Raising a lower bound a few operators at a time: 8 electrons in 6 orbitals of thionitrous acid with its N–O bond stretched to 1.70 Å

Thionitrous acid (HNOS, SMILES SN=O), with its N–O bond stretched from 1.20 to 1.70 Å. Bond lengths in Å: S–N 1.68. We keep 8 electrons in 6 delocalized RHF/6-31G orbitals, named by their main parts, and freeze the other 24. Filled in the mean field: 1 = σ(S–N) + sp(N) + σ(N–O), 2 = σ(S–N) − sp(N) − σ(N–O), 3 = sp(N) − σ(N–O), 4 = π(S–N). Empty: 5 = π*(S–N), 6 = σ*(S–N).

Let a_p and b_p remove an up and a down electron from orbital p, and E_pq = a_p†a_q + b_p†b_q. Then H = Σ h_pq E_pq + ½ Σ (pq|rs) (E_pq E_rs − δ_qr E_ps) is defined by these rounded integrals, with h_pq = h_qp and (pq|rs) = (qp|rs) = (rs|pq). Any others are set to zero. That can drop small repulsion integrals, apart from their mean field, which we add to h. With that and the rounding, this H is only a model of the active space. Energies are in millihartree.
h11 = −4581, h22 = −3831, h33 = −3878, h44 = −2922, h55 = −3704, h66 = −3254, h12 = −23, h13 = −48, h16 = 455, h23 = 43, h26 = 378, h36 = −120, h45 = 506
(11|11) = 656, (11|22) = 540, (11|33) = 588, (11|44) = 371, (11|55) = 577, (11|66) = 538, (22|22) = 544, (22|33) = 516, (22|44) = 335, (22|55) = 504, (22|66) = 462, (33|33) = 641, (33|44) = 316, (33|55) = 549, (33|66) = 466, (44|44) = 431, (44|55) = 350, (44|66) = 397, (55|55) = 589, (55|66) = 471, (66|66) = 519
(12|12) = 104, (13|13) = 105, (14|14) = 29, (15|15) = 89, (16|16) = 90, (23|23) = 41, (24|24) = 14, (25|25) = 29, (26|26) = 94, (34|34) = 7, (35|35) = 31, (36|36) = 32, (45|45) = 81, (46|46) = 20, (56|56) = 24
(11|12) = 18, (11|16) = −125, (11|26) = −83, (11|36) = 27, (11|45) = −108, (22|12) = −46, (22|16) = −48, (22|26) = −87, (22|36) = 31, (22|45) = −82, (33|12) = −40, (33|13) = 62, (33|16) = −96, (33|23) = −12, (33|26) = −110, (33|36) = 40, (33|45) = −115, (44|12) = 55, (44|13) = −12, (44|16) = 3, (44|23) = −17, (44|26) = 44, (44|36) = −20, (44|45) = 42, (55|12) = −36, (55|13) = 26, (55|16) = −96, (55|23) = −6, (55|26) = −92, (55|36) = 31, (55|45) = −114, (66|12) = 49, (66|13) = −6, (66|16) = −69, (66|23) = −18, (66|26) = −26, (66|36) = 4, (66|45) = −35
(12|16) = −13, (12|23) = −11, (12|26) = 54, (12|36) = −34, (12|45) = 38, (13|23) = −29, (13|26) = −33, (13|36) = −12, (13|45) = −18, (14|15) = −42, (14|24) = 8, (14|25) = 14, (14|35) = −10, (14|46) = 8, (14|56) = 18, (15|24) = 5, (15|25) = −29, (15|34) = −6, (15|35) = 21, (15|46) = 7, (15|56) = −28, (16|23) = −16, (16|26) = 49, (16|36) = −15, (16|45) = 51, (23|36) = −6, (23|45) = −6, (24|25) = −7, (24|34) = −4, (24|46) = 12, (24|56) = 9, (25|35) = −7, (25|46) = 6, (25|56) = −2, (26|36) = −31, (26|45) = 65, (34|35) = −12, (34|46) = −4, (34|56) = −2, (35|46) = −2, (36|45) = −24

E₀ is the lowest energy of this finite-basis H for N↑ = 4 up and N↓ = 4 down electrons. Write u_p = a_p†a_p and d_p = b_p†b_p for the occupations. ⟨H⟩ is linear in the moments, the expectation values of normal-ordered products, which make up the reduced density matrices (RDMs). As H is real, we can take the state to be real, so that a product and its adjoint have the same moment. We also average every state over exchanging up and down, so that ⟨d1⟩ = ⟨u1⟩ and so on. Minimizing ⟨H⟩ over all values of the moments that meet a chosen set of necessary conditions is a semidefinite program, and gives a lower bound (the variational 2-RDM method, or bootstrap).

The N-representability conditions that we impose are:
- Sum rules: ⟨(N↑ − 4)X⟩ = ⟨(N↓ − 4)X⟩ = 0, where X is 1, a_p†a_q or b_p†b_q.
- Box bounds: a product of occupations has a moment between 0 and 1, and any other moment is within ±0.5.
- ⟨A†A⟩ ≥ 0 for each single operator A that is a product of one or two creators or annihilators.
- The square O†O has ⟨O†O⟩ ≥ 0 for every real combination O of the operators in a chosen basis, so that their moment matrix ⟨A†B⟩ is positive semidefinite. It has a block for each way of changing N↑ and N↓, up to exchanging them: a†a (with b†b and 1), a†b, aa, ba, a†a†, a†b†, a and a†. Complete blocks give the P (pair), Q (hole pair) and G (particle–hole) conditions.

This H is small enough to diagonalize, so we do that first. To make a trial state, we take the main kets of the exact lowest state, and optimize and round their amplitudes. This trial state, which we don't normalize, gives an upper bound. In its kets, pq creates the singlet pair a_p†b_q† + a_q†b_p†, and pp creates a_p†b_p†.
ψ = 200|11 22 33 44⟩ − 24|11 22 33 55⟩ − 20|11 22 33 45⟩ − 15|11 26 33 45⟩ − 13|11 33 44 66⟩ − 12|11 22 44 55⟩ − 9|22 33 44 55⟩ − 8|22 33 44 66⟩ − 7|16 22 33 45⟩ + 6|11 22 36 45⟩ + 6|11 26 33 44⟩ − 6|11 33 44 55⟩ − 5|11 22 36 44⟩ − 5|11 22 44 66⟩ − 5|11 23 44 66⟩ − 5|11 26 33 55⟩ − 5|12 33 44 55⟩ + 5|12 33 44 66⟩ − 4|11 22 33 66⟩ + 4|13 22 44 55⟩ + 3|11 22 36 55⟩ − 3|11 23 44 55⟩ − 3|11 25 33 46⟩ + 3|11 33 55 66⟩ − 2|13 22 44 66⟩ − 2|15 22 33 46⟩ − 2|16 22 33 55⟩ + |12 33 45 66⟩
Its energy is U ≈ −18147.629, and its correlation energy, counted from its first ket, is 60. The orbitals hold 1.99, 1.97, 1.98, 1.93, 0.09 and 0.05 electrons, each rounded separately. By the gap we mean U minus the lower bound, and by a gain or loss a rise or fall of the lower bound. We also solve with complete blocks beforehand, and use that bound and E₀ to judge our progress and decide when to stop.

We start with the operators that come nearest to annihilating ψ, those whose ⟨A†A⟩ in ψ is under 0.7 times its average over all states with this number and spin:
Block a†a: all but the constant, u1, u2, u3, u4, a5†a1, a5†a2, a5†a3, a5†a4, a6†a1, a6†a2, a6†a3, a6†a4, d1, d2, d3, d4, b5†b1, b5†b2, b5†b3, b5†b4, b6†b1, b6†b2, b6†b3 and b6†b4
Block a†b: all but a5†b1, a5†b2, a5†b3, a5†b4, a6†b1, a6†b2, a6†b3 and a6†b4
Block aa: all but a2a1, a3a1, a4a1, a3a2, a4a2 and a4a3
Block ba: all but b1a1, b2a1, b3a1, b4a1, b1a2, b2a2, b3a2, b4a2, b1a3, b2a3, b3a3, b4a3, b1a4, b2a4, b3a4 and b4a4
Block a†a†: all but a5†a6†
Block a†b†: all but a5†b5†, a5†b6†, a6†b5† and a6†b6†
Block a: a5, a6
Block a†: all but a5† and a6†
The bound is then −19429.

At each step we look for single operators or small groups that would rule out the current minimizer, and shortlist them, mainly by cheap estimates that use ψ. We try each candidate by solving again, and keep the one that raises the bound most per operator. Those that we show or work through are picked afterwards: the winner, and a sample that favours large gains and violations. Choices are made before rounding, and ties or very near ties are broken arbitrarily. Gains, losses and computed bounds follow from the rounded gaps, so a very small gain or loss shows as zero. Moments, matrix entries, weights and other diagnostics are each rounded from unrounded values, so they can disagree in the last digits, or show as zero when small. Numbers are computed in floating point unless they are called proved. Proved bounds are rounded outwards, and the windows between them come from the printed numbers, as do percentages. By the minimizer we mean the optimal moments, taken near their analytic centre if they aren't unique.

The dual solution is a certificate: it writes ⟨H⟩ as the bound plus nonnegative terms, such as weighted squares. A term's slack is its value in ψ, so the slacks add up to the gap and show where the bound, or ψ, falls short. In a tight certificate, an operator's square can therefore have a large weight only if the operator nearly annihilates ψ. A certificate's split into squares isn't unique, so squares that we quote in different places can come from different splits.

Step 1. The gap is 1281. We try 32 candidates, and show 8.
Terms with most slack, taking at most one from each block: 260(0.5 + ⟨a2†b4†b5a6⟩) has 112; 236(0.5 − ⟨a2†a4†a6a5⟩) has 105; 204(0.5 + ⟨a1†b4†b5a6⟩) has 96.
(a) The minimizer has ⟨a1†b2†b6a6⟩ = −0.5 (−0.02 in ψ; coefficient 196 in ⟨H⟩, counting every term with this moment), ⟨u2⟩ = 0.96, ⟨u6⟩ = 0.07, ⟨u1u6⟩ = 0.07 and ⟨u2u6⟩ = 0.03. For O = a1†a6 + 0.4 b6†b2,
⟨O†O⟩ = [⟨u6⟩ − ⟨u1u6⟩] + 0.16[⟨u2⟩ − ⟨u2u6⟩] + 0.8⟨a1†b2†b6a6⟩ = 0.00 + 0.15 − 0.40 = −0.25, against 0.14 in ψ.
Adding b6†b2 would constrain ⟨a2†b4†b5a6⟩, ⟨a2†a4†a6a5⟩, ⟨a1†b2†b6a6⟩, ⟨a2†b2†b6a6⟩ and ⟨a2†b3†b6a6⟩, whose box-bound terms have slack 112 + 105 + 94 + 82 + 59 = 452. It gains 310.
(b) The minimizer has ⟨a1†a4†a6a5⟩ = 0.5 (0.02 in ψ; coefficient −176 in ⟨H⟩), ⟨a1†b4†b5a6⟩ = −0.5 (−0.03 in ψ; coefficient 204 in ⟨H⟩), ⟨u4u5⟩ = 0.31 (0.01 in ψ), ⟨u4⟩ = 0.80 and ⟨a1†b6†b1a6⟩ = 0.00. For O = a1†a6 + a5†a4 + b1†b6,
⟨O†O⟩ = 2[⟨u6⟩ − ⟨u1u6⟩] + [⟨u4⟩ − ⟨u4u5⟩] − 2⟨a1†a4†a6a5⟩ + 2⟨a1†b6†b1a6⟩ + 2⟨a1†b4†b5a6⟩ = 0.00 + 0.49 − 1.00 + 0.00 − 1.00 = −1.51, against 0.86 in ψ.
Adding a5†a4 would constrain ⟨a2†b4†b5a6⟩, ⟨a2†a4†a6a5⟩, ⟨a1†b4†b5a6⟩, ⟨a1†a4†a6a5⟩ and 3 more, whose box-bound terms have slack 112 + 105 + 96 + 84 + 150 = 547. It gains 525.
(c) The minimizer has ⟨a1†b2†b5a5⟩ = 0.5 (0.02 in ψ; coefficient −116 in ⟨H⟩), ⟨u1d5⟩ = 0.50 (0.04 in ψ), ⟨a1†b1†b5a5⟩ = −0.5 (−0.04 in ψ; coefficient 178 in ⟨H⟩), ⟨u1⟩ = 0.99, ⟨u5⟩ = 0.50, ⟨u2d5⟩ = 0.48 and ⟨d5a1†a2⟩ = −0.01. For O = a1†b5 − a2†b5 − a5†b1,
⟨O†O⟩ = [⟨u5⟩ − ⟨u1d5⟩] + [⟨u5⟩ − ⟨u2d5⟩] + [⟨u1⟩ − ⟨u1d5⟩] + 2⟨d5a1†a2⟩ + 2⟨a1†b1†b5a5⟩ − 2⟨a1†b2†b5a5⟩ = 0.00 + 0.02 + 0.49 − 0.02 − 1.00 − 1.00 = −1.51, against 0.83 in ψ.
Adding a5†b1 would constrain ⟨a1†b4†b5a6⟩, ⟨a1†b1†b5a5⟩, ⟨a1†b2†b5a5⟩ and ⟨a1†b3†b5a5⟩, whose box-bound terms have slack 96 + 82 + 55 + 40 = 273. It gains 237.
Gains from other candidates: b5†b1 → 248; b5†b4 → 525; a5†b2 → 172; a5†a6† → 205; a5†b5† → 319.
We keep a5†a4, which moves an electron from π(S–N) to π*(S–N).

In tables, O combines the new operators, and perhaps some already in the basis, so that its square has a negative average at the minimizer.

Step 2. The gap is 756. We try 29 candidates, and show 8.
The off-diagonal moments that lower the minimizer's energy most, relative to ψ, are ⟨d1a1†a6⟩ = 0.49 (0.01 in ψ; coefficient −500 in ⟨H⟩), ⟨u2a1†a6⟩ = 0.49 (0.01 in ψ; coefficient −408 in ⟨H⟩), ⟨d3a1†a6⟩ = 0.50 (0.01 in ψ; coefficient −384 in ⟨H⟩) and ⟨u3a1†a6⟩ = 0.5 (0.01 in ψ; coefficient −336 in ⟨H⟩).
The minimizer has ⟨a1†b4†b6a5⟩ = −0.5 (−0.01 in ψ; coefficient 28 in ⟨H⟩), ⟨a4†b4†b6a6⟩ = −0.5 (−0.02 in ψ; coefficient 40 in ⟨H⟩), ⟨u4⟩ = 0.85, ⟨u5⟩ = 0.25, ⟨u6⟩ = 0.07, ⟨u1u5⟩ = 0.24, ⟨u4u6⟩ = 0.02 and ⟨a1†a6†a5a4⟩ = 0.00. For O = b1†b5 + 0.9 b4†b6 + 0.8 a6†a4,
⟨O†O⟩ = [⟨u5⟩ − ⟨u1u5⟩] + 0.81[⟨u6⟩ − ⟨u4u6⟩] + 0.64[⟨u4⟩ − ⟨u4u6⟩] − 1.8⟨a1†a6†a5a4⟩ + 1.6⟨a1†b4†b6a5⟩ + 1.44⟨a4†b4†b6a6⟩ = 0.01 + 0.04 + 0.53 + 0.00 − 0.80 − 0.72 = −0.94, against 0.57 in ψ.
Adding a6†a4 would constrain ⟨a4†b4†b6a6⟩, ⟨a1†b4†b6a5⟩, ⟨a2†b4†b6a5⟩ and ⟨a3†b4†b6a5⟩, whose box-bound terms have slack 19 + 14 + 12 + 4 = 49. It gains 49.
Other candidates:
add | O | ⟨O†O⟩ | in ψ | gain
a6†a2 | a1†a2 + b1†b6 + 0.8 a6†a2 | −1.0 | 0.59 | 228
b5†b4 | a2†a6 + b2†b6 + 0.5 a5†a4 + 0.5 b5†b4 | −0.17 | 0.29 | 18
b6†b2 | a1†a6 + b1†b2 + 0.8 b6†b2 | −1.0 | 0.59 | 224
a5†b1 | a1†b5 + a3†b5 − 0.8 a5†b1 | −1.1 | 0.52 | 166
a6†b2 | a1†b6 + a4†b5 − 0.8 a6†b2 | −1.0 | 0.58 | 207
a5†b5† | a5†b5† + 0.8 a1†b3† + 0.8 a3†b1† + 0.8 a3†b3† | −1.9 | 0.79 | 258
a6†b6† | a6†b6† + 0.8 a1†b1† + 0.8 a1†b2† + 0.8 a2†b2† − 0.8 a3†b1† | −2.3 | 0.77 | 371
We keep a6†b6†, which puts a pair into σ*(S–N).

Step 3. The gap is 385. We try 30 candidates, and show 13.
(a) The minimizer has ⟨a2†b2†b5a5⟩ = −0.5 (−0.03 in ψ; coefficient 58 in ⟨H⟩), ⟨u2d2⟩ = 0.90 and ⟨u5d5⟩ = 0.02. For O = b5a5 + 0.5 b2a2,
⟨O†O⟩ = ⟨u5d5⟩ + 0.25⟨u2d2⟩ + ⟨a2†b2†b5a5⟩ = 0.02 + 0.23 − 0.50 = −0.25, against 0.24 in ψ.
Adding b2a2 would constrain ⟨a2†b2†b5a5⟩, whose box-bound term has slack 27. It gains 20.
(b) The minimizer has ⟨a1†b2†b5a5⟩ = 0.5 (0.02 in ψ; coefficient −116 in ⟨H⟩) and ⟨a1†b1†b5a5⟩ = −0.5 (−0.04 in ψ; coefficient 178 in ⟨H⟩). For A = a5†b5†, B = a1†b1† and C = a1†b2†,
⟨A†A⟩ = 1 − 2⟨u5⟩ + ⟨u5d5⟩ = 0.31
⟨A†B⟩ = ⟨a1†b1†b5a5⟩ = −0.5, ⟨B†B⟩ = 1 − 2⟨u1⟩ + ⟨u1d1⟩ = 0.01
⟨A†C⟩ = ⟨a1†b2†b5a5⟩ = 0.5, ⟨B†C⟩ = −⟨a1†a2⟩ + ⟨d1a1†a2⟩ = 0.01, ⟨C†C⟩ = 1 − ⟨u1⟩ − ⟨u2⟩ + ⟨u1d2⟩ = 0.01
So O = A + 0.9B − 0.9C has ⟨O†O⟩ = −1.5, against 0.82 in ψ.
Adding a5†b5† would constrain ⟨a1†b1†b5a5⟩, ⟨a1†b2†b5a5⟩, ⟨a1†b3†b5a5⟩, ⟨a3†b3†b5a5⟩ and 2 more, whose box-bound terms have slack 82 + 55 + 40 + 28 + 41 = 246. It gains 263.
(c) The minimizer has ⟨a1†b1†b5a5⟩ = −0.5 (−0.04 in ψ; coefficient 178 in ⟨H⟩), ⟨a1†b2†b5a5⟩ = 0.5 (0.02 in ψ; coefficient −116 in ⟨H⟩), ⟨u1u5⟩ = 0.34 (0.04 in ψ), ⟨u1⟩ = 0.98, ⟨u5⟩ = 0.36, ⟨u2u5⟩ = 0.28 and ⟨u5a1†a2⟩ = −0.03. For O = b1†b5 + 0.9 a5†a1 − 0.9 b2†b5,
⟨O†O⟩ = [⟨u5⟩ − ⟨u1u5⟩] + 0.81[⟨u1⟩ − ⟨u1u5⟩] + 0.81[⟨u5⟩ − ⟨u2u5⟩] + 1.8⟨a1†b1†b5a5⟩ + 1.8⟨u5a1†a2⟩ − 1.62⟨a1†b2†b5a5⟩ = 0.02 + 0.52 + 0.06 − 0.90 − 0.05 − 0.81 = −1.16, against 0.67 in ψ.
Adding a5†a1 would constrain ⟨a1†b1†b5a5⟩, ⟨a1†b2†b5a5⟩, ⟨a1†b3†b5a5⟩ and ⟨a1†b4†b6a5⟩, whose box-bound terms have slack 82 + 55 + 40 + 14 = 191. It gains 179.
Gains from other candidates: a5†a2 and a5†a3 → 175; a5†a3 → 79; a6†a4 → 26; b5†b1 → 179; b5†b1, b5†b2 and b5†b3 → 269; b5†b2 → 109; a5†b1 → 165; a5†b2 → 94; a6†b2 → 12; b1a3 → 22.
We keep a5†b5†, which puts a pair into π*(S–N). The new certificate has a5†b5† in the square of a1†b1† + 0.35 a3†b3† − 0.33 a1†b2† + 0.18 a5†b5† + …, with weight 485, and its cross terms with a5†b5† supply all of the coefficient 178 of ⟨a1†b1†b5a5⟩ in ⟨H⟩.

Step 4. The gap is 122.1. We try 30 candidates, and show 13.
Terms with most slack: the square of b2†b6 + 0.91 a2†a6 + 0.79 b1†b6 + 0.68 a1†a6 + … with weight 196 has 51; the square of a2†b2† + 0.85 a1†b1† + 0.57 a1†b2† + 0.57 a2†b1† + … with weight 177 has 24; 28(0.5 + ⟨a1†b4†b6a5⟩) has 14.
(a) The minimizer has ⟨a3†b4†b6a5⟩ = 0.5 (0.00 in ψ; coefficient −8 in ⟨H⟩) and ⟨a1†b4†b6a5⟩ = −0.5 (−0.01 in ψ; coefficient 28 in ⟨H⟩). For A = a1†b4†, B = a3†b4† and C = a5†b6†,
⟨A†A⟩ = 1 − ⟨u1⟩ − ⟨u4⟩ + ⟨u1d4⟩ = 0.01
⟨A†B⟩ = −⟨a1†a3⟩ + ⟨d4a1†a3⟩ = −0.01, ⟨B†B⟩ = 1 − ⟨u3⟩ − ⟨u4⟩ + ⟨u3d4⟩ = 0.03
⟨A†C⟩ = ⟨a1†b4†b6a5⟩ = −0.5, ⟨B†C⟩ = ⟨a3†b4†b6a5⟩ = 0.5, ⟨C†C⟩ = 1 − ⟨u5⟩ − ⟨u6⟩ + ⟨u5d6⟩ = 0.71
So O = A − B + 0.9C has ⟨O†O⟩ = −1.2, against 0.75 in ψ.
Adding a5†b6† gains 34.2.
(b) The minimizer has ⟨a3†b4†b6a5⟩ = 0.5 (0.00 in ψ; coefficient −8 in ⟨H⟩) and ⟨a1†b4†b6a5⟩ = −0.5 (−0.01 in ψ; coefficient 28 in ⟨H⟩). For A = a4†b1†, B = a4†b3† and C = a6†b5†,
⟨A†A⟩ = 1 − ⟨u1⟩ − ⟨u4⟩ + ⟨u1d4⟩ = 0.01
⟨A†B⟩ = −⟨a1†a3⟩ + ⟨d4a1†a3⟩ = −0.01, ⟨B†B⟩ = 1 − ⟨u3⟩ − ⟨u4⟩ + ⟨u3d4⟩ = 0.03
⟨A†C⟩ = ⟨a1†b4†b6a5⟩ = −0.5, ⟨B†C⟩ = ⟨a3†b4†b6a5⟩ = 0.5, ⟨C†C⟩ = 1 − ⟨u5⟩ − ⟨u6⟩ + ⟨u5d6⟩ = 0.71
So O = A − B + 0.9C has ⟨O†O⟩ = −1.2, against 0.75 in ψ.
Adding a6†b5† gains 34.2.
Gains from other candidates: a5†a1, a5†a2 and a5†a3 → 31.8; a6†a2 → 27.6; b5†b3 → 4.4; b6†b2 → 24.7; b6†b4 → 26.1; a5†b4 → 24.0; a6†b1 → 11.2; a6†b3 → 4.8; b4a1 and b4a2 → 20.7; b2a4 → 9.4; b3a4 → 3.0.
We keep a5†b6†, which puts a pair into π*(S–N) and σ*(S–N).

Step 5. The gap is 87.9. We try 31 candidates, and show 9.
Slack in each block or other part of the certificate, leaving out any that rounds to zero: a†a 45, a†b 4, a†a† 3, a†b† 36.
(a) The minimizer has ⟨u4a2†a6⟩ = −0.07 (0.03 in ψ; coefficient 128 in ⟨H⟩) and ⟨u2u4⟩ = 0.83 (0.95 in ψ). For A = a2†a4†, B = a4†a6† and C = a5†a6†,
⟨A†A⟩ = 1 − ⟨u2⟩ − ⟨u4⟩ + ⟨u2u4⟩ = 0.0476
⟨A†B⟩ = ⟨a2†a6⟩ − ⟨u4a2†a6⟩ = 0.0620, ⟨B†B⟩ = 1 − ⟨u4⟩ − ⟨u6⟩ + ⟨u4u6⟩ = 0.081
⟨A†C⟩ = ⟨a2†a4†a6a5⟩ = 0.157, ⟨B†C⟩ = −⟨a4†a5⟩ + ⟨u6a4†a5⟩ = 0.126, ⟨C†C⟩ = 1 − ⟨u5⟩ − ⟨u6⟩ + ⟨u5u6⟩ = 0.75
So O = A − 0.6B − 0.1C has ⟨O†O⟩ = −0.0064, against 0.014 in ψ.
Adding a5†a6† gains 1.3.
(b) The minimizer has ⟨a2†b2†b6a6⟩ = −0.20 (−0.06 in ψ; coefficient 188 in ⟨H⟩) and ⟨a2†a4†a6a5⟩ = 0.16 (0.05 in ψ; coefficient −236 in ⟨H⟩). For A = a2†a6, B = b4†b5, C = b6†b2 and D = a5†a4,
⟨A†A⟩ = ⟨u6⟩ − ⟨u2u6⟩ = 0.065
⟨A†B⟩ = ⟨a2†b5†b4a6⟩ = 0.001, ⟨B†B⟩ = ⟨u5⟩ − ⟨u4u5⟩ = 0.15
⟨A†C⟩ = ⟨a2†b2†b6a6⟩ = −0.205, ⟨B†C⟩ = −⟨a2†a4†a6a5⟩ = −0.16, ⟨C†C⟩ = ⟨u2⟩ − ⟨u2u6⟩ = 0.90
⟨A†D⟩ = −⟨a2†a4†a6a5⟩ = −0.157, ⟨B†D⟩ = ⟨a4†b4†b5a5⟩ = −0.09, ⟨C†D⟩ = ⟨a2†b5†b4a6⟩ = 0.00, ⟨D†D⟩ = ⟨u4⟩ − ⟨u4u5⟩ = 0.75
So O = A + 0.4B + 0.3C + 0.2D has ⟨O†O⟩ = −0.038, against 0.065 in ψ.
Adding b6†b2 gains 25.7.
Gains from other candidates: a6†a2 and b5†b4 → 44.6; d2 → 2.6; b5†b4 → 21.1; b6†b1 → 6.7; b6†b3 → 6.9; a6†b1, a6†b2 and a6†b3 → 3.2; a6†b2 and a6†b3 → 1.6.
We keep b6†b2.

Step 6. The gap is 62.2. We try 31 candidates, and show 6.
Slack by part: a†a 36, a†b 2, a†a† 3, a†b† 21.
add | O | ⟨O†O⟩ | in ψ | gain
u4, b5†b4 | a2†a6 + 0.8 a4†a5 + 0.6 b4†b5 + 0.4 u4 + 0.4 b5†b4 + 0.3 b6†b2 | −0.10 | 0.19 | 25.3
a6†a2, d4, b5†b4 | b2†b6 + 0.5 b4†b5 + 0.3 a5†a4 + 0.2 a6†a2 + 0.2 d4 + 0.1 b5†b4 | −0.044 | 0.075 | 29.4
d4 | a2†a6 + b4†b5 + 0.9 a4†a5 + 0.4 d4 + 0.3 a5†a4 + 0.3 b6†b2 | −0.086 | 0.15 | 5.9
b5†b4 | a2†a6 + 0.7 b2†b6 + 0.2 a5†a4 + 0.2 b5†b4 + 0.1 b6†b2 | −0.033 | 0.030 | 18.9
b6†b1 | a1†a6 + 0.4 b2†b6 + 0.2 b4†b5 + 0.15 a5†a4 + 0.1 b6†b1 + 0.1 b6†b2 | −0.0023 | 0.020 | 5.3
a6†b1, a6†b2, a6†b3 | a3†b6 − 0.9 a1†b6 − 0.3 a5†b5 − 0.2 a6†b3 + 0.1 a6†b1 + 0.1 a6†b2 | −0.017 | 0.035 | 1.9
We keep b5†b4, which moves an electron from π(S–N) to π*(S–N).

Step 7. The gap is 43.3. We try 31 candidates, and show 14.
(a) The minimizer has ⟨u1u6⟩ = 0.052 (0.020 in ψ). For A = a1†a6, B = b6†b1, C = b5†b4 and D = b6†b2,
⟨A†A⟩ = ⟨u6⟩ − ⟨u1u6⟩ = 0.01290
⟨A†B⟩ = ⟨a1†b1†b6a6⟩ = −0.0791, ⟨B†B⟩ = ⟨u1⟩ − ⟨u1u6⟩ = 0.932
⟨A†C⟩ = ⟨a1†b4†b5a6⟩ = −0.0538, ⟨B†C⟩ = −⟨a1†a5†a6a4⟩ = 0.008, ⟨C†C⟩ = ⟨u4⟩ − ⟨u4u5⟩ = 0.79
⟨A†D⟩ = ⟨a1†b2†b6a6⟩ = −0.0629, ⟨B†D⟩ = ⟨a1†a2⟩ − ⟨u6a1†a2⟩ = 0.002, ⟨C†D⟩ = −⟨a2†a5†a6a4⟩ = 0.011, ⟨D†D⟩ = ⟨u2⟩ − ⟨u2u6⟩ = 0.93
So O = A + 0.1B + 0.07C + 0.07D has ⟨O†O⟩ = −0.0013, against 0.0085 in ψ.
Adding b6†b1 gains 7.4.
(b) The minimizer has ⟨u4a2†a6⟩ = −0.03 (0.03 in ψ; coefficient 128 in ⟨H⟩) and ⟨u2u4⟩ = 0.86 (0.95 in ψ). For A = a2†a4†, B = a4†a6† and C = a5†a6†,
⟨A†A⟩ = 1 − ⟨u2⟩ − ⟨u4⟩ + ⟨u2u4⟩ = 0.0228
⟨A†B⟩ = ⟨a2†a6⟩ − ⟨u4a2†a6⟩ = 0.0415, ⟨B†B⟩ = 1 − ⟨u4⟩ − ⟨u6⟩ + ⟨u4u6⟩ = 0.0757
⟨A†C⟩ = ⟨a2†a4†a6a5⟩ = 0.063, ⟨B†C⟩ = −⟨a4†a5⟩ + ⟨u6a4†a5⟩ = 0.175, ⟨C†C⟩ = 1 − ⟨u5⟩ − ⟨u6⟩ + ⟨u5u6⟩ = 0.78
So O = A − 0.7B + 0.1C has ⟨O†O⟩ = −0.0023, against 0.016 in ψ.
Adding a5†a6† gains 0.9.
Gains from other candidates: u3 → 0.6; u3, a6†a2 and d4 → 21.5; u4 → 6.4; u4, a6†a2 and d3 → 21.5; a5†a1 → 0.5; a5†a2 → 0.5; a5†a3 → 0.6; d2 → 3.2; d4 → 6.2; a6†b1, a6†b2 and a6†b3 → 2.6; a6†b3 → 0.9; b3a3 and b4a4 → 0.1.
We keep b6†b1.

Step 8. The gap is 35.9. We try 30 candidates, and show 9.
Terms with most slack: the square of a2†a6 + 0.89 a1†a6 − 0.68 a3†a6 + 0.52 u6 + … with weight 277 has 14; the square of a1†b1† + 0.61 a3†b3† + 0.41 a2†b2† + 0.31 a4†b4† + … with weight 300 has 4.5.
add | O | ⟨O†O⟩ | in ψ | gain
u3, u4, a6†a2 | b2†b6 + 0.8 a2†a6 − 0.6 u3 + 0.6 u4 + 0.2 b5†b4 + 0.1 a6†a2 | −0.080 | 0.024 | 19.5
u4 | a2†a6 + 0.8 a4†a5 + 0.4 b5†b4 + 0.3 u4 − 0.3 u5 + 0.2 b6†b2 | −0.050 | 0.12 | 5.7
u4, a6†a2, d3 | a2†a6 + b2†b6 + 0.7 u4 − 0.6 d3 + 0.3 b5†b4 + 0.1 a6†a2 | −0.090 | 0.065 | 19.8
a5†a3 | b5†b6 + 0.8 a5†a6 − 0.4 a4†a3 + 0.2 a4†a2 + 0.2 a5†a3 | −0.0081 | 0.050 | 0.6
d4 | a2†a6 + 0.9 a4†a5 − 0.4 u5 + 0.4 d4 + 0.3 b5†b4 + 0.2 b6†b2 | −0.053 | 0.14 | 5.4
b5†b3 | a5†a6 + 0.8 b5†b6 − 0.4 b4†b3 + 0.2 b4†b2 + 0.2 b5†b3 | −0.0081 | 0.050 | 0.6
b6†b3 | a3†a6 − 0.3 b4†b5 + 0.2 u5 + 0.2 b6†b3 − 0.1 a5†a4 − 0.1 b6†b2 | −0.0089 | 0.036 | 6.8
a6†b3 | a3†b6 − 0.8 a6†b6 + 0.3 a3†b2 − 0.2 a6†b3 | −0.023 | 0.030 | 1.1
a5†a6† | a3†a5† − 0.7 a3†a4† − 0.7 a4†a6† + 0.15 a5†a6† | −0.011 | 0.010 | 0.6
We keep b6†b3, which moves an electron from sp(N) − σ(N–O) to σ*(S–N).

Step 9. The gap is 29.12. We try 30 candidates, and show 10.
add | O | ⟨O†O⟩ | in ψ | gain
u2 | a2†a6 + a4†a5 − 0.4 u5 + 0.4 b5†b4 + 0.3 u2 + 0.2 b6†b2 | −0.016 | 0.11 | 2.86
u3, u4, a6†a2 | b2†b6 + 0.8 a2†a6 − 0.6 u3 + 0.6 u4 + 0.3 b5†b4 + 0.1 a6†a2 | −0.072 | 0.048 | 18.03
u3, a6†a2, d4 | b2†b6 + 0.6 d4 + 0.6 b4†b5 − 0.4 u3 + 0.3 a5†a4 + 0.2 a6†a2 | −0.066 | 0.064 | 19.01
u4 | a2†a6 + 0.9 a4†a5 + 0.4 b5†b4 + 0.3 u4 − 0.3 u5 + 0.2 b6†b2 | −0.043 | 0.11 | 5.53
a5†a3 | b5†b6 − 0.4 a5†a6 − 0.1 a4†a3 + 0.1 b4†b2 + 0.06 a5†a3 | −0.00079 | 0.021 | 0.16
d1 | a2†a6 + 0.9 a4†a5 − 0.4 u5 + 0.4 b5†b4 + 0.3 d1 + 0.2 b6†b2 | −0.014 | 0.11 | 2.80
d4 | a4†a5 + 0.9 a2†a6 − 0.4 u5 + 0.3 d4 + 0.3 b5†b4 + 0.2 b6†b2 | −0.037 | 0.080 | 5.25
a5†b4, a6†b1, a6†b2 | a4†b4 + 0.7 a2†b6 − 0.35 a5†b4 − 0.1 a6†b2 − 0.03 a6†b1 | −0.0032 | 0.066 | 0.44
a5†a6† | a2†a5† + 0.4 a4†a6† − 0.1 a5†a6† | −0.0045 | 0.0031 | 0.58
a6†b5† | a2†b5† − a5†b2† + 0.5 a4†b6† − 0.5 a6†b4† + 0.2 a6†b5† − 0.17 a5†b6† | −0.0043 | 0.025 | 0.07
We keep u3, a6†a2 and d4. To see why d4 and u3 go together, note that d4|11 22 33 44⟩ = u3|11 22 33 44⟩. So this ket of ψ is annihilated by d4 − u3. Its square averages to 0.043 in ψ, against 1.0 for d4 alone. The new certificate has u3 in the square of a2†a6 + 0.87 a1†a6 − 0.39 u3 + 0.38 d4 + …, with weight 359.

Step 10. The gap is 10.11. We try 29 candidates, and show 9.
Terms with most slack: the square of a2†a6 + 0.9 a1†a6 + 0.42 b4†b5 − 0.37 a3†a6 + … with weight 442 has 2.6; the square of a1†b1† + 0.38 a3†b3† + 0.3 a2†b2† + 0.29 a4†b4† + … with weight 533 has 1.5.
add | O | ⟨O†O⟩ | in ψ | gain
a5†a1 | b1†b5 − 0.3 a2†a4 + 0.3 b4†b6 + 0.2 a1†a5 − 0.2 a6†a5 + 0.07 a5†a1 | −0.00072 | 0.0034 | 0.45
a5†a1, a5†a2, a5†a3 | a5†a6 + 0.6 a4†a2 + 0.3 a4†a1 − 0.1 a5†a2 − 0.05 a5†a1 + 0.02 a5†a3 | −0.0028 | 0.0061 | 1.31
a6†a1 | (no short one found with round coefficients and a sizeable violation) | – | – | 0.66
b5†b1 | a1†a5 + 0.3 a4†a6 − 0.3 b2†b4 + 0.2 b1†b5 − 0.2 b6†b5 + 0.07 b5†b1 | −0.00072 | 0.0034 | 0.45
b5†b2 | b5†b6 + 0.7 b4†b2 + 0.3 a5†a6 + 0.2 b4†b1 − 0.2 b4†b3 − 0.1 b5†b2 | −0.0043 | 0.0083 | 0.35
a5†b2 | a5†b6 + 0.4 a4†b2 − 0.2 a6†b5 − 0.1 a5†b2 | −0.0022 | 0.013 | 0.18
b2a2, b3a3, b4a4 | b6a6 + 0.9 b5a5 + 0.2 b4a4 + 0.1 b2a2 + 0.1 b3a3 | −0.025 | 0.017 | 0.27
a5†a6† | a2†a5† + 0.6 a4†a6† − 0.1 a5†a6† | −0.0056 | 0.0013 | 0.35
a6†b5† | a2†b4† + a4†b2† + 0.9 a1†b4† + 0.9 a4†b1† + 0.2 a5†b6† + 0.2 a6†b5† | −0.015 | 0.015 | 0.25
We keep a6†a1.

Step 11. The gap is 9.45. We try 30 candidates, and show 8.
add | O | ⟨O†O⟩ | in ψ | gain
u2 | (no short one found with round coefficients and a sizeable violation) | – | – | 0.46
a5†a1, a5†a2, a5†a3 | a5†a6 + 0.6 a4†a2 − 0.3 a4†a3 − 0.1 a5†a2 + 0.05 a5†a3 − 0.02 a5†a1 | −0.0034 | 0.0068 | 1.36
b5†b2 | b5†b6 + 0.6 b4†b2 + 0.2 b4†b1 − 0.2 b4†b3 − 0.1 b5†b2 | −0.0032 | 0.0064 | 0.38
b6†b4 | a4†a6 + 0.7 b2†b4 + 0.5 b4†b6 + 0.5 b6†b5 − 0.3 a4†a2 + 0.1 b6†b4 | −0.0031 | 0.0082 | 0.41
a5†b2 | a5†b6 + 0.4 a4†b2 − 0.1 a4†b3 − 0.1 a5†b2 | −0.0021 | 0.0092 | 0.21
a6†b1, a6†b2 | a4†b5 − 0.9 a4†b4 + 0.8 a1†b6 + 0.6 a6†b6 − 0.1 a6†b1 − 0.1 a6†b2 | −0.010 | 0.012 | 0.36
a5†a6† | a2†a5† + 0.6 a4†a6† − 0.1 a5†a6† | −0.0058 | 0.0013 | 0.42
a6†b5† | a2†b4† + 0.9 a4†b2† + 0.8 a4†b1† + 0.17 a5†b6† + 0.17 a6†b5† | −0.0059 | 0.012 | 0.23
We keep u2. Note that d4|11 22 33 44⟩ = u2|11 22 33 44⟩. So this ket of ψ is annihilated by d4 − u2. Its square averages to 0.042 in ψ, against 1.0 for d4 alone. The new certificate has u2 in the square of u6 + 0.87 a1†a2 + 0.59 a2†a1 + 0.51 u2 − 0.39 d4 + …, with weight 123.

Step 12. The gap is 8.99. We try 29 candidates.
Slack by part: a†a 4.7, a†b 0.8, a†a† 0.4, a†b† 3.1.
As a check, we then solve for each operator not yet in block a†a, with these gains: the constant → 0.06; u1 → 0.15; u4 → 0.05; a5†a1 → 0.40; a5†a2 → 0.31; a5†a3 → 0.03; a6†a3 → 0.38; a6†a4 → 0.43; d1 → 0.13; d2 → 0.09; d3 → 0.04; b5†b1 → 0.40; b5†b2 → 0.31; b5†b3 → 0.03; b6†b4 → 0.43.
And for each not yet in block a†b: a5†b1 → 0.01; a5†b2 → 0.06; a5†b3 → 0.00; a5†b4 → 0.10; a6†b1 → 0.10; a6†b2 → 0.18; a6†b3 → 0.07; a6†b4 → 0.08.
And for each not yet in block ba: b1a1 → 0.00; b2a1 → 0.00; b3a1 → 0.00; b4a1 → 0.00; b1a2 → 0.00; b2a2 → 0.00; b3a2 → 0.00; b4a2 → 0.00; b1a3 → 0.00; b2a3 → 0.00; b3a3 → 0.00; b4a3 → 0.00; b1a4 → 0.00; b2a4 → 0.00; b3a4 → 0.00; b4a4 → 0.03.
And for each not yet in block a†a†: a5†a6† → 0.29.
And for each not yet in block a†b†: a6†b5† → 0.22.
The best of these is also the best of our candidates. We keep a6†a4, which moves an electron from π(S–N) to σ*(S–N).

Step 13. The gap is 8.56. We try 29 candidates, and show 8.
add | O | ⟨O†O⟩ | in ψ | gain
a5†a1 | b1†b5 + 0.5 b4†b6 − 0.1 b4†b2 + 0.08 a5†a1 + 0.06 a6†a4 | −0.0015 | 0.0049 | 0.47
b5†b1 | a1†a5 + 0.3 a4†a6 − 0.3 b2†b4 − 0.3 b6†b5 − 0.2 b1†b4 + 0.07 b5†b1 | −0.00070 | 0.0038 | 0.49
b5†b1, b5†b2, b5†b3 | b5†b6 + 0.6 b4†b2 + 0.3 b4†b1 − 0.1 b5†b2 − 0.05 b5†b1 + 0.02 b5†b3 | −0.0016 | 0.0061 | 1.27
a5†b2 | a5†b6 + 0.5 a4†b2 + 0.4 a3†b5 − 0.3 a4†b3 − 0.2 a6†b5 − 0.08 a5†b2 | −0.0014 | 0.010 | 0.03
a5†b4, a6†b1, a6†b2 | a4†b5 + 0.9 a1†b6 − 0.2 a5†b4 − 0.1 a6†b1 − 0.1 a6†b2 | −0.013 | 0.013 | 0.81
a6†b1 | a4†b5 − 0.9 a4†b4 − 0.7 a1†b2 + 0.6 a1†b6 − 0.4 a2†b1 − 0.1 a6†b1 | −0.0032 | 0.0091 | 0.15
a5†a6† | a2†a5† + 0.6 a4†a6† − 0.1 a5†a6† | −0.0047 | 0.0013 | 0.38
a6†b5† | a1†b4† + a2†b4† + a4†b1† + a4†b2† + 0.2 a5†b6† + 0.2 a6†b5† | −0.016 | 0.014 | 0.34
We keep b5†b1. Note that a1†a5|22 33 44 55⟩ = b5†b1|11 22 33 44⟩. These kets have amplitudes −9 and 200 in ψ, so they cancel in a1†a5 + 0.045 b5†b1. Its square averages to 0.0018 in ψ, against 0.0036 for a1†a5 alone.

Steps 14 to 20, showing only what we keep:
step | gap | add | O | ⟨O†O⟩ | in ψ | gain
14 | 8.07 | a5†a6† | a2†a5† + 0.6 a4†a6† − 0.1 a5†a6† | −0.0054 | 0.0013 | 0.45
15 | 7.62 | a6†a3 | (no short one found with round coefficients and a sizeable violation) | – | – | 0.39
16 | 7.23 | b5†b2 | a4†a6 − 0.7 b5†b6 − 0.4 a4†a2 − 0.4 a5†a6 − 0.4 b4†b2 + 0.12 b5†b2 | −0.0010 | 0.011 | 0.25
17 | 6.98 | a5†b4, a6†b1, a6†b2 | a2†b6 + 0.9 a4†b5 − 0.2 a5†b4 − 0.1 a6†b2 − 0.05 a6†b1 | −0.011 | 0.0083 | 0.61
18 | 6.37 | a6†b3 | a3†b6 − 0.6 a4†b5 + 0.1 a5†b4 − 0.07 a6†b3 + 0.04 a6†b2 | −0.0021 | 0.0036 | 0.15
19 | 6.22 | d1 | (no short one found with round coefficients and a sizeable violation) | – | – | 0.11
20 | 6.11 | b5†b3 | (no short one found with round coefficients and a sizeable violation) | – | – | 0.13

With 24 operators added, the bound is −18153.61 and the gap is 5.98. We stop here to keep the program small.

Gains from completing one block: a†a → 0.18; a†b → 0.13; aa → 0.00; ba → 0.72; a†b† → 0.01.
Completing every block, which gives all of P, Q and G, would leave a gap of 4.95. Adding the T1 and T2 conditions as well, ⟨O†O + OO†⟩ ≥ 0 for every cubic O, would leave 1.419.

To see which of the first 18 choices still matter, we take each out of the final basis in turn:
operators | gain when added | loss if removed now
a5†a4 | 525 | 6.89
a6†b6† | 371 | 6.90
a5†b5† | 263 | 14.84
a5†b6† | 34.2 | 0.36
b6†b2 | 25.7 | 2.34
b5†b4 | 18.9 | 6.65
b6†b1 | 7.4 | 1.10
b6†b3 | 6.8 | 0.78
u3, a6†a2, d4 | 19.01 | 16.78
a6†a1 | 0.66 | 0.55
u2 | 0.46 | 0.20
a6†a4 | 0.43 | 0.58
b5†b1 | 0.49 | 0.41
a5†a6† | 0.45 | 0.13
a6†a3 | 0.39 | 0.37
b5†b2 | 0.25 | 0.28
a5†b4, a6†b1, a6†b2 | 0.61 | 0.70
a6†b3 | 0.15 | 0.12

Call an orbital full if it holds over 1.5 electrons in ψ, empty if under 0.5, and otherwise half-full. This is what the bound loses when a whole class of operators is taken out of the basis, leaving aside the constant and any linear operators:
takes electrons from | puts them into | operators | loss
full | full | 44 | 29.6
empty | full | 24 | 161.0
full | empty | 16 | 120.9
empty | empty | 12 | 13.08
empty, full | – | 24 | 0.00
empty, empty | – | 5 | 0.00
– | full, full | 22 | 42.4
– | empty, full | 24 | 8.71
– | empty, empty | 4 | 23.50

The sum-of-squares certificate for the conditions that we chose, rounded to rational numbers and verified in exact arithmetic, proves E₀ ≥ −18153.62. These are some of its main squares:
weight | operator | slack
632 | a1†b1† − 0.37 a1†b2† − 0.37 a2†b1† + 0.34 a2†b2† + … | 0.7
371 | a2†a6 + 0.73 a1†a6 + 0.52 a4†a5 + 0.5 d4 + … | 1.4
203 | a4†b4† + 0.22 a4†b5† + 0.22 a5†b4† + 0.09 a5†b5† + … | 0.1
162 | a2†a5† + 0.56 a4†a6† + 0.29 a3†a5† + 0.12 a3†a4† + … | 0.1
121 | a1†a2 + 0.94 u6 + 0.53 a4†a5 − 0.53 a1†a3 + … | 0.6
111 | b1†b6 + 0.59 b2†b6 + 0.38 d6 + 0.31 b1†b2 + … | 0.2
Since a1†b1† puts an electron into the nearly full orbital 1, it nearly annihilates ψ, and its square averages to only 0.0033 there.

With the trial state, we have proved −18153.62 ≤ E₀ ≤ −18147.62, a window of 6.00, or 10% of ψ's correlation energy. Our earlier diagonalization gave E₀ ≈ −18148.72, so the lower bound is off by 4.90 and the upper by 1.10.